Inner projections for two particles on a sphere, with inverse-quartic repulsion

Two spin-½ fermions on the surface of a sphere in ℝ³ have H = −½(∇₁² + ∇₂²) + V, with V = 50/r⁴ along the chord r, for unit radius. E is the lowest level of symmetry ¹Fᵉ, whose states are functions of r times (ζ₁z₂ − ζ₂z₁)(ζ₁² − ζ₂²), with ζ = x + iy.

Bounds are rounded outwards (lower ones down, upper ones up). Gaps come from the printed numbers.

Write the state as f(r) times the free state with orbital momenta 1 and 3. On f, H = 7 + K + V, and means ⟨…⟩ have the weight r⁵(4 − r²)² on [0, 2]. Here Krᵏ = ¼k(k + 10) rᵏ − k(k + 4) rᵏ⁻², so Kr = −5/r + (11/4)r and Kr² = −12 + 6r². Its levels are 0, 6, 14, 24, … ⟨Krᵏ⟩ = 0 and ⟨r⟩ = 320/231 give ⟨r⁻¹⟩ = 16/21, ⟨r²⟩ = 2, ⟨r³⟩ = 1280/429, ⟨r⁴⟩ = 32/7, ⟨r⁵⟩ = 1024/143, ⟨r⁶⟩ = 80/7, ⟨r⁷⟩ = 4096/221 and ⟨r⁸⟩ = 640/21.

Schwarz's inequality gives V ≥ |g⟩⟨g|/⟨g²/V⟩ for any g. Choosing g = (K − ε)f makes this weaker repulsion solvable: it lifts as many of K's levels above ε as the quadratic form G = ⟨fg⟩ + ⟨g²/V⟩ has negative directions. Try f = 1, with Kf = 0 and 1/V = r⁴/50:
⟨r⁴f²⟩ = ⟨r⁴⟩ = 32/7.
So G = (16/175)ε² − ε, negative from 0 to 10.938. K's next level is 6, so this proves only E − 7 ≥ 6.

At ε = 9.299, two levels must be lifted:
f = 1 + 0.31r − 0.5746r²
g = −1.55/r − 2.4038 − 2.03019r + 1.8956054r²
⟨fg⟩ ≈ −1.127
⟨g²/V⟩ ≈ 0.3969;
f = 1 − 2.566r + 1.563r²
g = 12.83/r − 28.055 + 16.804734r − 5.156337r²
⟨fg⟩ ≈ −3.66846
⟨g²/V⟩ ≈ 3.66801.
G ≈ [[−0.7301, −0.000212], [−0.000212, −0.00045]] is negative definite, so E − 7 ≥ 9.299. Bazley's projection on 1, 2, 4, 8 and 16 of K's eigenfunctions gives 6.000, 9.175, 9.35129, 9.3516659 and 9.351666919.

Building f from the first n of 1, r, r², …, with Rayleigh–Ritz in the same, encloses E − 7. Gaps are relative to V's shift of this level, about 9.35.
n | lower | upper | gap | time
2 | 8.91 | 12.50 | 38% | 10 ms
3 | 9.29 | 9.67 | 4.1% | 10 ms
4 | 9.3513 | 9.3548 | 0.037% | 20 ms
6 | 9.351625 | 9.351711 | 0.00092% | 20 ms
8 | 9.3516654 | 9.3516726 | 7.7×10⁻⁵% | 30 ms
12 | 9.351666913 | 9.351666929 | 1.7×10⁻⁷% | 60 ms
So, with Bazley's lower bound, 16.351666919 ≤ E ≤ 16.351666929.